The magnetization curve of a spin-(½, 1, ½, ½) Heisenberg strip with four sites, one triangle and one hexagon per cell

Each cell n ∈ ℤ has spins aₙ, bₙ, cₙ and dₙ of lengths ½, 1, ½ and ½ (ħ = 1), and

H = H₀ − h Sᶻ_total, with H₀ = Σₙ [aₙ·bₙ + bₙ·aₙ₊₁ + aₙ·dₙ + cₙ·aₙ₊₁ + bₙ·bₙ₊₁ + dₙ·cₙ₊₁].

Bound M, the ground state's Sᶻ per cell, for h ≥ 0.

Bounds on energies, M and h are rounded outwards (lower ones down, upper ones up). Widths come from the printed bounds.

Let e(h) be the ground-state energy per cell. At h = 3.2, the translates of

K = a₂·b₂ + b₁·a₂ + a₂·d₂ + c₁·a₂ + b₁·b₂ + d₁·c₂ − 3.2 aᶻ₂ − 1.6 bᶻ₁ − 1.6 bᶻ₂ − 1.6 cᶻ₁ − 1.6 cᶻ₂ − 1.6 dᶻ₁ − 1.6 dᶻ₂

add up to H. The lowest sectors of K begin at −5.45 for total Sᶻ = 3/2 (47 states), −6.05 for 5/2 (23), −6.15 for 7/2 (7) and −5.25 for 9/2 (1). So e(3.2) ≥ −6.15.

Below, L ≤ e comes in the same way from clusters of up to ten spins, with optimized weights. These are separate certificates, which are not printed, and L(3.2) = −6.009 improves on the bound from K. A matrix-product state with ⟨H₀⟩ ≤ ε and magnetization m (both rounded safely) gives e ≤ U = ε − hm, rounded up. Reversing all spins shows that M ≥ 0 for h > 0. A ground state at h is a trial state at h′, so (h′ − h)M ≤ U(h) − L(h′), and the best h′ on each side gives the last column. A cluster certificate proves M = 2.5 for h > 5.001.

h | ε | m | U | L | proved M
0 | −2.7964 | 0.0011 | −2.7964 | −3.129 | within ±0.57
0.4 | −2.7761 | 0.1666 | −2.8427 | −3.16 | 0 to 0.79
0.8 | −2.3952 | 0.6829 | −2.9415 | −3.264 | 0 to 1.08
1.2 | −2.2218 | 0.8563 | −3.2493 | −3.473 | 0.11 to 1.23
1.6 | −1.9962 | 1.0181 | −3.6251 | −3.825 | 0.45 to 1.37
2 | −1.7727 | 1.1429 | −4.0585 | −4.23 | 0.73 to 1.58
2.4 | −0.958 | 1.5 | −4.558 | −4.717 | 0.91 to 1.82
2.8 | −0.4966 | 1.6658 | −5.1608 | −5.319 | 1.16 to 1.99
3.2 | 0.1757 | 1.8933 | −5.8828 | −6.009 | 1.45 to 2.13
3.6 | 0.5922 | 2.016 | −6.6654 | −6.745 | 1.68 to 2.21
4 | 0.9891 | 2.1206 | −7.4933 | −7.584 | 1.87 to 2.28
4.4 | 1.4028 | 2.219 | −8.3608 | −8.45001 | 2.01 to 2.37
4.8 | 1.9522 | 2.3382 | −9.2711 | −9.317 | 2.10 to 2.45
5.2 | 2.75 | 2.5 | −10.25 | −10.25 | 2.5

The trial magnetization rises at every step of this grid until it saturates.

At h = 2.4, the rows 1.6 and 3.2 give (−3.825 + 4.558)/0.8 ≤ M ≤ (−4.558 + 6.009)/0.8. That interval depends on the cluster (a run of sites in the order a₁, b₁, c₁, d₁, a₂, …) as follows.

best of up to three clusters of each length, by the sum of both L | L(1.6) | L(3.2) | M(2.4) | width, as a part of saturation | time
b₁…d₂ | −4.097 | −6.15 | 0.57 to 1.99 | 57% | 0.1 s
a₁…d₂ | −4.093 | −6.15001 | 0.58 to 2.00 | 57% | 0.3 s
d₁…d₃ | −4.035 | −6.15001 | 0.65 to 2.00 | 54% | 0.6 s
first table (up to 10 spins) | −3.825 | −6.009 | 0.91 to 1.82 | 36% | 2 s

The rounded table can't prove an exactly flat plateau, but it limits how wide one can be. A state of magnetization M has ⟨H₀⟩ ≥ L + hM for every row of the first table. To be a ground state it must lie at or below every trial energy, which is possible only between the fields listed here for chosen values of M.

M | ⟨H₀⟩ ≥ | lowest h | highest h
1/2 | −2.864 | 0 | (−1.9962 + 2.864)/(1.0181 − 0.5) ≤ 1.68
3/2 | −1.117 | (−1.117 + 1.7727)/(1.5 − 1.1429) ≥ 1.83 | (0.1757 + 1.117)/(1.8933 − 1.5) ≤ 3.29